The vorticity at which a superconducting ring nucleates in a non-uniform field

The linearized Ginzburg–Landau operator H = (−i∇ − A)² − 6r² acts on the continuum ring 2/3 < r < 1, with ψ = 0 at r = 2/3 and ∂ψ/∂r = 0 at r = 1. The field is B = −2 + 4r², in the hole too, so A_φ = −r + r³. Which angular factor e^(imφ) has the lowest level E, and what is E?

Bounds are rounded outwards (lower ones down, upper ones up). Gaps come from the printed numbers.

The enclosed flux is Φ = −r² + r⁴ quanta, and sector m has the potential (m − Φ)²/r² − 6r². Since −0.25 ≤ Φ ≤ 0, any m < −1 or m > 0 has a higher potential everywhere than the nearer of those two, and can't be lowest. Put r = 2/3 + (1/3)x and call the radial function f(x). For f > 0 obeying the boundary conditions, a sector's lowest level lies within the range of Hf/f (Barta). When its numerator and denominator are expanded in x^j(1 − x)^(n − j), with n the larger degree, Hf/f is a weighted mean of the ratios of their coefficients. Numerical solutions suggest separating the sectors at 14.4.

m = 0: Hf = [−(13122 + 6561x)f″ − 6561f′ − (3688 + 5852x + 3198x² + 565x³ − 100x⁴ − 66x⁵ − 14x⁶ − x⁷)f]/(1458 + 729x), with f′(1) = 0.
  f = x(32 − 8x − 7x² + x⁴), f′ = 32 − 16x − 21x² + 5x⁴,
  Hf/f = (643060 + 255583x − 292144x² − 115557x³ + 26418x⁴ − 585x⁵ − 3978x⁶ − 1107x⁷ − 6x⁸ + 59x⁹ + 14x¹⁰ + x¹¹)/(46656 + 11664x − 16038x² − 5103x³ + 1458x⁴ + 729x⁵).
The ratios are 643060/46656 ≈ 13.78, 7329243/524880 ≈ 13.96, 37631986/2666682 ≈ 14.11, 114861282/8073675 ≈ 14.23, 231464538/16179426 ≈ 14.31, 323174799/22525371 ≈ 14.35, 318766590/22222836 ≈ 14.34, 221877954/15529887 ≈ 14.29, 106632288/7530570 ≈ 14.16, 33616377/2412261 ≈ 13.94, 6232950/459270 ≈ 13.57, 511758/39366 ≈ 13.00, all below 14.4.

m = −1: Hf = [−(26244 + 26244x + 6561x²)f″ − (13122 + 6561x)f′ − (4055 + 16040x + 9818x² + 3032x³ + 203x⁴ − 232x⁵ − 94x⁶ − 16x⁷ − x⁸)f]/(2916 + 2916x + 729x²).
  f = x(16 − 4x − 4x² + x³), f′ = 16 − 8x − 12x² + 4x³,
  Hf/f = (774928 + 336948x − 207928x² − 54111x³ + 32112x⁴ + 6834x⁵ − 1644x⁶ − 1251x⁷ − 192x⁸ + 26x⁹ + 12x¹⁰ + x¹¹)/(46656 + 34992x − 11664x² − 11664x³ + 729x⁵).
The ratios are 774928/46656 ≈ 16.61, 8861156/548208 ≈ 16.16, 45782592/2904336 ≈ 15.76, 141100317/9156240 ≈ 15.41, 288273816/19082304 ≈ 15.11, 410026374/27597753 ≈ 14.86, 414412200/28254582 ≈ 14.67, 297715581/20469591 ≈ 14.54, 149039676/10278900 ≈ 14.50, 49535550/3405159 ≈ 14.55, 9841500/669222 ≈ 14.71, 885735/59049 ≈ 15.00, all above 14.4.

So the ground state has m = 0. Polynomials fitted to flatten Hf/f about the numerical energies, checked exactly, for it and for m = −1, which lies about 0.890 higher:
degree | E ≥ | E ≤ | m = −1 level ≥ | ≤ | E's gap/splitting | seconds
3 | 10.9 | 17.2 | 12.0 | 18.2 | 7.1 | 0.005
4 | 13.5 | 14.8 | 14.3 | 15.8 | 1.5 | 0.02
6 | 13.8919 | 13.9004 | 14.7836 | 14.7885 | 0.0096 | 0.02
8 | 13.896242 | 13.896255 | 14.786062 | 14.786144 | 1.5e-5 | 0.02
11 | 13.8962483740 | 13.8962483827 | 14.78610236 | 14.78610252 | 9.8e-9 | 0.04

The candidate sectors' lowest levels are about 14.786 (m = −1) and 13.896 (m = 0).

The lowest sector as B is scaled:
factor | m | lower | upper
0.3 | 0 | 13.8671 | 13.8672
0.55 | 0 | 13.8739 | 13.8740
0.85 | 0 | 13.8873 | 13.8874
1 | 0 | 13.8962 | 13.8963
1.1 | 0 | 13.9029 | 13.9030